Is there a gap in a qubit chain with the moves 0001 ↔ 0101 and 1010 ↔ 1110?

Each site of an infinite chain has the states |0⟩, |1⟩, and H = Σhᵢ, where hᵢ acts on 4 consecutive sites as P₁ + 3P₂ + P₃, with orthogonal projectors on
P₁: 2|0001⟩ − |0101⟩
P₂: 2|1010⟩ − 3|1110⟩
P₃: |1111⟩
Bound Δ, the infimum of the positive spectrum over all finite defects and domain walls between zero-energy states.

All bounds are rounded outwards (lower ones down, upper ones up). The percentage width comes from the printed bounds.

Up to period 3, the repeating patterns on which no term acts are 0, 001 and 011.

Upper bounds. H maps a finite defect in such patterns only to other shapes and positions of it, and any positive level among these is at least Δ. A search of hundreds of defects for low levels gave these examples:
- …101101 000… and …011011 11 000… form a closed class, which stays in place. On it 13H = [[12,−18], [−18,40]]. Here the lowest level is (26 − 2√130)/13 ≤ 0.2459.
- …101101 011 000…, …110110 0011 000… and …011011 11011 000… form a closed class, which stays in place. On it 65H = [[73,−26,−90], [−26,52,0], [−90,0,200]]. Here the lowest level is (130 − 2√3445)/65 ≤ 0.1941.
- …010010 1 110110… belongs to a closed class of 13 shapes, which stays in place. Here the lowest level is at most 0.0542342.

On 5 sites, h₁+h₂ splits the strings on which it acts into connected classes:
00001 00101 (and 1 more with this spectrum): [[4,−2], [−2,1]]/5, eigenvalues 0, 1
00010 01010 01110 (and 1 more with this spectrum): [[52,−26,0], [−26,73,−90], [0,−90,135]]/65, characteristic polynomial x(65x² − 260x + 183), eigenvalues 0, 0.912, 3.09
01111: 1
10100 11100: [[12,−18], [−18,27]]/13, eigenvalues 0, 3
11010 11110: [[12,−18], [−18,40]]/13, characteristic polynomial 13x² − 52x + 12, eigenvalues (26 − 2√130)/13, (26 + 2√130)/13
11111: 2

On 7 sites, h₁+h₂+h₃+h₄ has these lowest classes:
0000010 0001010 0001110 0100010 0101010 0101110 0111010 0111110: [[52,−26,0,0,0,0,0,0], [−26,125,−90,0,−26,0,0,0], [0,−90,187,0,0,−26,0,0], [0,0,0,52,−26,0,0,0], [0,−26,0,−26,146,−90,−90,0], [0,0,−26,0,−90,148,0,0], [0,0,0,0,−90,0,195,−90], [0,0,0,0,0,0,−90,265]]/65, eigenvalues 0.0646, 0.586, 0.895, 1.27, …
0110001 0110101 0111101 (and 1 more with this spectrum): [[52,−26,0], [−26,73,−90], [0,−90,200]]/65, characteristic polynomial (x − 1)(65x² − 260x + 48), eigenvalues 0.194, 1, 3.81
1000001 1000101 1010001 1010101 1011101 1110001 1110101 1111101: [[52,−26,0,0,0,0,0,0], [−26,65,0,−26,0,0,0,0], [0,0,112,−26,0,−90,0,0], [0,−26,−26,146,−90,0,−90,0], [0,0,0,−90,135,0,0,0], [0,0,−90,0,0,187,−26,0], [0,0,0,−90,0,−26,208,−90], [0,0,0,0,0,0,−90,265]]/65, eigenvalues 0.0660, 0.529, 0.933, 1.35, …
1000100 1010100 1011100 1110100 1111100: [[52,−26,0,0,0], [−26,133,−90,−90,0], [0,−90,135,0,0], [0,−90,0,195,−90], [0,0,0,−90,265]]/65, eigenvalues 0.0792, 0.892, 2.06, 3.67, …

Lower bounds. Let εₘ be the least nonzero level of m consecutive terms with open ends. Terms more than 3 apart commute, so their products are ≥ 0, and ‖h‖ ≤ 3. Squaring the block and adding its translates, as Knabe did, then gives Δ ≥ (mεₘ − 3² × 3)/(m − 3), which no length below makes positive. More flexibly, a semidefinite program makes Σᵢⱼhᵢhⱼ/(m − |i − j|) − γΣhᵢ/m + Y⊗1 − 1⊗Y ≥ 0 on the block, where Y acts on the excited states of m − 1 terms, within each class of strings that they connect. Over all translates Y cancels and only distant products are missing, so H² ≥ γH and Δ ≥ γ.
m | largest matrix | εₘ ≥ | in the class of | unknowns in Y | γ | seconds
4 | 8 | 0.0645 | 0000010 | 56 | fails (≈ −0.61) | 0.06
5 | 13 | 0.0542 | 00000001 | 186 | 0.0475 | 0.4
6 | 21 | 0.0542 | 000000001 | 565 | 0.0542341 | 0.9
7 | 34 | 0.0542 | 0000000011 | – | not run | 0.1
8 | 55 | 0.0542 | 00000000110 | – | not run | 0.2
9 | 89 | 0.0542 | 000000001100 | – | not run | 0.2

What mattered at m = 6. Each version of that inequality is limited by a worst block state (uncertified), whose products at distance 0, 1, … add up to about the best γ, in units of its energy. With Y = 0 it has 1, 18, 18, 36, 16, 11% of its energy on successive terms (averaged over degenerate states), whereas Y forces equal shares.
version | % of its energy in the leading parts of h | products by distance | γ
Y = 0 | P₂: 63, P₃: 35, P₁: 2 | 2.261, −0.592, −2.510, 0.006, ≈0, ≈0 | none
no products beyond distance 3 | P₂: 58, P₃: 37, P₁: 5 | 2.168, −0.568, −1.794, 0.158 | none
full | P₂: 52, P₃: 43, P₁: 5 | 2.0337, −0.5255, −1.4829, 0.0282, 0.0007, ≈0 | 0.0542341

So 0.0542341 ≤ Δ ≤ 0.0542342, a width of under 0.001% of the upper bound.